46 + 10 unequal charges on the sphere S⁵ with the inverse-cube repulsion 1/r³

56 classical particles lie on the unit sphere in ℝ⁶: 46 of kind A with charge q = 1 and 10 of kind B with charge q = 2. A pair at chord distance r has the energy qq′ times 1/r³. Enclose the lowest total energy E₀.

Bounds are rounded outwards (lower ones down, upper ones up). Unless stated otherwise, gaps come from the printed bounds.

With t = x·y = 1 − r²/2, two unit charges have f(t) = 1/(2 − 2t)^(3/2). The zonal polynomials of S⁵ are P₁ = t, P₂ = (6t² − 1)/5, P₃ = (8t³ − 3t)/5, P₄ = (80t⁴ − 48t² + 3)/35, … By the addition theorem, Σ_ij z_i z_j P_k(t_ij) ≥ 0 for any weights z.

First take z = q. Then any h = Σ c_k P_k ≤ f with c₁, c₂, … ≥ 0 gives E₀ ≥ [4356c₀ − 86h(1)]/2, as Σq = 66 and Σq² = 86. That is the Delsarte–Yudin problem for M = 2178/43 ≈ 50.651 equal particles. If their low multipoles vanished, a particle's partners would have Σ t^j = M⟨t^j⟩ − 1, with the uniform average ⟨t^j⟩, that is −1, 7.4419, −1, 2.1657, −1, 0.5828, … The best h of degree m touches f at the nodes t of their Gauss or Radau rule, with weights w, and proves 43 Σ w f. The table uses the unrounded t and w.
m | t (w) | f(t) | lower bound
1 | −0.020 (49.65) | 0.3431 | 732
2 | −1 (6.69), 0.132 (42.96) | 0.1250, 0.4375 | 844
3 | −0.446 (22.45), 0.331 (27.2) | 0.2034, 0.6463 | 952.2
4 | −1 (1.39), −0.327 (25.49), 0.383 (22.77) | 0.1250, 0.2314, 0.7289 | 974.8
5 | −0.781 (4.09), −0.253 (24.55), 0.400 (21.01) | 0.1487, 0.2520, 0.7617 | 980.28

A single h touches f at the same t for all pairs, whatever their charges. Instead give pairs of the kinds a and b their own h_ab = c_ab + Σ G_k[a, b] P_k ≤ f. If the matrices G_k are positive semidefinite, each multipole term T_k = ½ Σ_ij q_i q_j G_k[a_i, a_j] P_k(t_ij) is nonnegative, and E is a constant plus Σ_pairs qq′(f − h_ab) + Σ T_k. A certificate of degree 4, checked in interval arithmetic, is
h_AA = 0.52059 + 0.9753 P₁ + 1.0629 P₂ + 0.8402 P₃ + 0.357 P₄
h_AB = 0.51223 + 0.9132 P₁ + 0.9474 P₂ + 0.6717 P₃ + 0.2502 P₄
h_BB = 0.50139 + 0.8562 P₁ + 0.8445 P₂ + 0.5401 P₃ + 0.1754 P₄
The G_k pass an exact positivity test, with determinants 0.0011, 5.2×10⁻⁵, 0.0026, 1.8×10⁻⁵. The constant is qq′c_ab for each pair, less ½q² Σ_k G_k[a, a] for each particle:
E₀ ≥ 1035 × 0.52059 + 920 × 0.51223 + 180 × 0.50139 − 23 × 3.2354 − 20 × 2.4162 = 977.57425.

Semidefinite programs give the best certificates. The middle columns are the dual optimum's nearest shell with at least 0.05 partners, as t (partners), and are uncertified.
degree | A around A | A around B | B around B | lower bound | seconds
1 | −0.011 (45) | −0.026 (46) | −0.042 (9) | 732 | 0.06
2 | 0.148 (38.34) | 0.122 (41) | 0.096 (7.3) | 844 | 0.08
4 | 0.426 (19) | 0.351 (22.87) | 0.277 (4.67) | 977.8 | 0.2
5 | 0.463 (15.82) | 0.364 (22.12) | 0.27 (4.71) | 986.03 | 0.2
6 | 0.463 (15.82) | 0.364 (22.12) | 0.27 (4.71) | 986.03 | 0.4
10 | 0.466 (15.55) | 0.363 (22.43) | 0.271 (4.55) | 986.23 | 0.5
18 | 0.466 (15.55) | 0.363 (22.43) | 0.271 (4.55) | 986.23 | 0.9

The best of 800 numerical descents has its nearest pairs in these ranges (up to four in a row).
pairs | t (partners) | energy of all such pairs
A around A | 0.56 to −0.94 (45) | 498.12
A around B | 0.48 to 0.13 (23), 0.05 to 0.02 (0.2), −0.09 (0.2), −0.17 to −0.51 (22.2) | 423.50
B around B | 0.36 (0.4), 0.29 to 0.25 (3.2), 0.18 (0.4), −0.18 (0.4) | 68.63
So 986.23 ≤ E₀ ≤ 990.25. Relative to the correlation energy (the 459.5 saved over random positions), the gap is 2.2% with a single h of degree 5, and with matrices 56% at degree 1, 32% at 2, 2.7% at 4, 0.92% at 5, 0.92% at 6, 0.87% at 10 and 0.87% at 18.

From unrounded values, the last gap comes from f − h on AA pairs (37%), f − h on AB pairs (19%), T₅ (17%), T₉ (12%) and other terms, each no larger (15% in all). In the degree-18 certificate, the top eigenvectors of G₁, G₂, …, times the charges, weight a B 1.84, 1.71, 1.52, 1.29, 0.89 times as much as an A, against the charge ratio 2.